Moment hierarchy for the spin-1/2 Heisenberg model on the checkerboard lattice, J = (1, 0.5)

Spins 1/2 sit on the infinite checkerboard lattice (a square lattice with both diagonals in every other square). Its 2D cell has two sites (A1, A2), and A2(1,0) is A2 shifted by (1,0) cells. Each cell's six bonds form two symmetry classes:
class 1, J₁ = 1: A1–A2, A1–A2(1,0), A1–A2(0,1), A1–A2(1,1) (making a connected net)
class 2, J₂ = 0.5: A1–A1(0,1), A2–A2(1,0) (making chains)
H = Σ J Sᵢ·Sⱼ counts each bond once, with ħ = 1. Bound the ground-state energy per site, e.

Bounds and proved ranges are rounded outwards (lower ends down, upper ends up), and a tiny safety margin can shift even round values. Gaps and percentages come from the printed numbers.

Let c₁, c₂ be the means of ⟨S·S⟩ over each class. Then e = 2c₁ + 0.5 c₂. Squares give a first bound. Their four-spin terms cancel by S×S = iS, and an unbonded pair is given its extreme S·S.
Let S be A1's spin, and L₁ the sum over A2, A2(1,0), A2(0,1), A2(1,1) and L₂ the sum over A1(0,1), A1(0,−1). For U = −2.8 S − 0.5 L₁ − 0.1 L₂ + iS×(L₁ + 0.3 L₂) and V = 1.4 + S·(L₁ + 0.3 L₂),
  0 ≤ U†·U + V² = 7.84 + 9.2 S·L₁ + 2.93 S·L₂ + L₁² + 0.55 L₁·L₂ + 0.0775 L₂².
On average S·L₁ = 4c₁, S·L₂ = 2c₂, L₁² ≤ 5 + 4c₂, L₁·L₂ ≤ 1 + 4c₁ and L₂² ≤ 2, so 39c₁ + 9.86 c₂ ≥ −13.545.
Multiplying by 2/39 gives e ≥ −0.69462 + R, with the remainder R = −0.00565 c₂ (rounded away from zero). Since c₂ ≤ 1/4, R ≥ −0.00142. So e ≥ −0.6961.

Any state bounds e from above. These repeat a unit along the given cell vectors, perhaps with commuting or disjoint gates on top, so that interval arithmetic can evaluate them on the infinite lattice.
optimized unit | repeated by | e ≤
two unentangled spins | (1,0) (0,1) | −0.375 + 10⁻⁶
two spins with 6 commuting gates exp(−iθSᶻSᶻ), one a bond, in local axes | (1,0) (0,1) | −0.5336
one 16-site cluster | (2,2) (2,−2) | −0.5282
one 16-site cluster joined by three 4-site gates | (2,2) (2,−2) | −0.5652

The matrix ⟨P†Q⟩ over any list of operators is positive semidefinite in every state. A ground state averaged over symmetries keeps its energy, so entries can be equated under translations and 8 point operations, and many vanish or coincide by spin symmetries and time reversal. Optimizing over the remaining entries, or moments, is a semidefinite program, whose dual certificate is verified in interval arithmetic. The list is centred on A1, with 1 included, and reach is the sum of an operator's sites' distances from the centre, in bonds. For example, with A1, A2, A1(0,1) as sites 0 to 2, the matrix's real part, summed over components, includes
P \ Q | S₀ | S₁ | S₂ | iS₀×S₁ | iS₀×S₂
S₀ | 3/4 | c₁ | c₂ | −c₁ | −c₂
S₁ | c₁ | 3/4 | ⟨S₁·S₂⟩ | c₁ | 0
S₂ | c₂ | ⟨S₁·S₂⟩ | 3/4 | 0 | c₂
iS₀×S₁ | −c₁ | c₁ | 0 | 3/8 − (1/2)c₁ | (1/2)⟨S₁·S₂⟩
iS₀×S₂ | −c₂ | 0 | c₂ | (1/2)⟨S₁·S₂⟩ | 3/8 − (1/2)c₂

rung | operators added (how many) | moments | e ≥ | relative gap to −0.5652 | uncertified c₁, c₂ | seconds
1 | Sᵢ to reach 1 (7) | 6 | −1.1251 | 99% | −0.75, 0.75 | <0.1
2 | Sᵢ to reach 4 (79) | 63 | −1.1251 | 99% | −0.75, 0.75 | <0.1
3 | Sᵢ·Sⱼ on bonds to reach 4 (52) | 145 | −0.7189 | 27% | −0.42, 0.24 | 0.1
4 | Sᵢ×Sⱼ on bonds to reach 5 (86) | 422 | −0.6098 | 7.9% | −0.35, 0.17 | 0.4
5 | rank-2 SᵢSⱼ on bonds to reach 4 (52) | 422 | −0.6098 | 7.9% | −0.35, 0.17 | 0.5
6 | products of spins two steps apart to reach 2 (75) | 950 | −0.6037 | 6.8% | −0.34, 0.16 | 1
7 | three-spin products to reach 2 (60) | 1355 | −0.5957 | 5.4% | −0.34, 0.17 | 2
8 | three-spin products to reach 5 (428) | 6862 | −0.5907 | 4.5% | −0.34, 0.17 | 95
Rank 2 is the symmetric traceless part of the tensor product, and pairs two steps apart get all three products. Three-spin products live on connected triples, as Sᵢ(Sⱼ·Sₖ) and Sᵢ·(Sⱼ×Sₖ). The levels of a four-arm star require 4c₁ ≥ −1.5, but rungs 1, 2 and 3 have −3.00, −3.00 and −1.68. Rung 4 has −1.40.

Starting from rung 7's −0.5957, each group of operators is either dropped or extended by one shell, and the extensions' gains were used to choose rung 8:
operators | e ≥ if dropped | next reach (how many) | moments | e ≥ if extended
Sᵢ | −0.6049 | 5 (119) | 1726 | −0.5955
Sᵢ·Sⱼ on bonds | −0.5959 | 5 (86) | 1503 | −0.5955
Sᵢ×Sⱼ on bonds | −0.6067 | 6 (116) | 1599 | −0.5951
rank-2 SᵢSⱼ on bonds | −0.5957 | 5 (86) | 1503 | −0.5957
products of spins two steps apart | −0.5974 | 3 (207) | 1964 | −0.5945
three-spin products | −0.6037 | 3 (140) | 1606 | −0.5930
Dropping Sᵢ×Sⱼ on bonds costs most, 0.011 or 36% of that rung's gap. Of the extensions that were run, that of three-spin products gains most, 0.0027 or 8.9% of that rung's gap. Adding Sᵢ·Sⱼ on bonds gained 0.4062 at first, but only 0.0002 of that is lost by dropping them now.

Rung 8 raises the −0.6961 worked out above to −0.5907, with a separate certificate that isn't printed. So −0.5907 ≤ e ≤ −0.5652, which is 0.1902 to 0.2157 below the unentangled state's −0.375. Diagonalizing 20 sites with periods (3,−1) (1,3) gives an uncertified −0.5879. Minimizing and maximizing a mean under rung 7 and e ≤ −0.5652 bounds it too.
symmetry-averaged mean | rung 8, uncertified | best trial state | proved range
c₁ | −0.339 | −0.328 | −0.346 to −0.297
c₂ | 0.173 | 0.183 | 0.058 to 0.227
S·S on A1–A1(1,0) (2 steps) | 0.181 | not run | 0.078 to 0.230
S·S on A1–A1(1,1) (2 steps) | 0.152 | not run | 0.025 to 0.217
S·S on A1–A1(2,0) (3 steps) | 0.110 | not run | ≥ −0.158
S·S on A1–A2(−1,−1) (3 steps) | −0.143 | not run | −0.268 to 0.119
S·S on A1–A1(2,2) (4 steps) | 0.147 | not run | not run

At other values of J₂, rung 7 and a state with commuting gates, its repeating unit and angles chosen afresh for each row, give these bounds, beside the rung's uncertified means:
J₂ | e ≥ | e ≤ | relative gap | c₁ | c₂ | S·S on A1–A1(1,0)
−0.1 | −0.7104 | −0.6611 | 7.5% | −0.34 | 0.20 | 0.21
0.1 | −0.6702 | −0.6179 | 8.5% | −0.34 | 0.20 | 0.20
0.3 | −0.6317 | −0.5754 | 9.8% | −0.34 | 0.19 | 0.19
0.7 | −0.5637 | −0.4927 | 14% | −0.33 | 0.14 | 0.17
0.9 | −0.5420 | −0.4527 | 20% | −0.30 | 0.05 | 0.12
1.3 | −0.6407 | −0.5427 | 18% | −0.05 | −0.41 | 0.01